Model of an ion on its carrier and first blue sideband: third level of a sector

A doublet (σz = ±1, σ₊ = σ₋† = |↑⟩⟨↓|) couples to an untruncated oscillator a. In units of a's quantum,
H = a†a + 0.1σz + (σ₊ + σ₋) + 0.8(a†σ₊ + aσ₋).
Enclose the third-lowest eigenvalue E among the states that H connects to |0,↑⟩ (no quanta).

Bounds are rounded outwards (lower ones down, upper ones up). Gaps come from the printed numbers.

aσ₋ annihilates |0,↑⟩, and σ₋ and a†σ₊ alternately generate |0,↑⟩, |0,↓⟩, |1,↑⟩, |1,↓⟩, |2,↑⟩, …. In this chain d(n) = ⟨n|H|n⟩ and β(n) = ⟨n−1|H|n⟩², counting sites from 0.
|j,↑⟩: d(2j) = j + 0.1, β(2j) = 0.64j.
|j,↓⟩: d(2j+1) = j − 0.1, β(2j+1) = 1.
Thus d = 0.1, −0.1, 1.1, 0.9, 2.1, 1.9, 3.1, 2.9, … and β = 0, 1, 0.64, 1, 1.28, 1, 1.92, 1, ….

For any weight q > 0, a link can lower the energy by at most qψ(n)² + (β/q)ψ(n−1)², by a completed square. So H ≥ diag R, with R(n) = d(n) − q(n) − β(n+1)/q(n+1) and q(0) = 0. For the tail, q(2j) = 0.5j and q(2j+1) = 1 give
R(2j) = j + 0.1 − 0.5j − 1 = 0.5j − 0.9,
R(2j+1) = j − 0.1 − 1 − 1.28 = j − 2.38.
Beyond site 11, R(n) ≥ R(12) = 2.1 ≥ x = 0.472, so there the pivots of H − x, eliminated inwards by p(n) = d(n) − x − β(n+1)/p(n+1), are at least q(n). From q(12) = 3, rounding down:
p(11): 4.428 − 3.84/3 → 3.148
p(10): 4.628 − 1/3.148 → 4.31
p(9): 3.428 − 3.2/4.31 → 2.685
p(8): 3.628 − 1/2.685 → 3.255
p(7): 2.428 − 2.56/3.255 → 1.641
p(6): 2.628 − 1/1.641 → 2.018
p(5): 1.428 − 1.92/2.018 → 0.476
p(4): 1.628 − 1/0.476 → −0.473
p(3): 0.428 + 1.28/0.473 → 3.134
p(2): 0.628 − 1/3.134 → 0.308
p(1): −0.572 − 0.64/0.308 → −2.65
p(0): −0.372 + 1/2.65 → 0.005
With two negative pivots, Sylvester's law of inertia allows at most two levels below x, so E ≥ 0.472.

Cutting the chain after site 11 can only raise each level (Ritz). At x = 0.475, rounding up:
p(11): 4.425 → 4.425
p(10): 4.625 − 1/4.425 → 4.4
p(9): 3.425 − 3.2/4.4 → 2.698
p(8): 3.625 − 1/2.698 → 3.255
p(7): 2.425 − 2.56/3.255 → 1.639
p(6): 2.625 − 1/1.639 → 2.015
p(5): 1.425 − 1.92/2.015 → 0.473
p(4): 1.625 − 1/0.473 → −0.489
p(3): 0.425 + 1.28/0.489 → 3.043
p(2): 0.625 − 1/3.043 → 0.297
p(1): −0.575 − 0.64/0.297 → −2.729
p(0): −0.375 + 1/2.729 → −0.008
Three are negative, so E < 0.475.

Likewise, with more digits and enough sites to converge, for levels 1 to 4:
level | uncoupled | lower | upper
1 | −0.1 | −1.2245 | −1.2244
2 | 0.1 | −0.3552 | −0.3551
3 | 0.9 | 0.4732 | 0.4733
4 | 1.1 | 0.9016 | 0.9017
Levels 3 and 4 stay at least 0.428 apart.

Levels 2 to 4 have the mean spacing D ≈ 0.628. Each row is a separate certificate, whose pivots keep more digits than the worked ones.
last site kept | lower (pivots) | upper (chain cut there) | gap/D | time
2 | −1.38 (tail) | 1.67 | 4.9 | 5 ms
4 | −0.38 (tail) | 0.83 | 1.9 | 3 ms
6 | 0.38 | 0.56 | 0.29 | 3 ms
8 | 0.459 | 0.479 | 0.032 | 3 ms
11 | 0.473257 | 0.473291 | 5.4e-5 | 4 ms
14 | 0.473275229 | 0.473275248 | 3.0e-8 | 3 ms
(tail): set by the least R further out.

The uncertified eigenvector's largest weights are 36% on |2,↓⟩, 17% on |3,↑⟩ and 14% on |0,↑⟩, with ⟨a†a⟩ ≈ 1.79 and ⟨σz⟩ ≈ 0.090.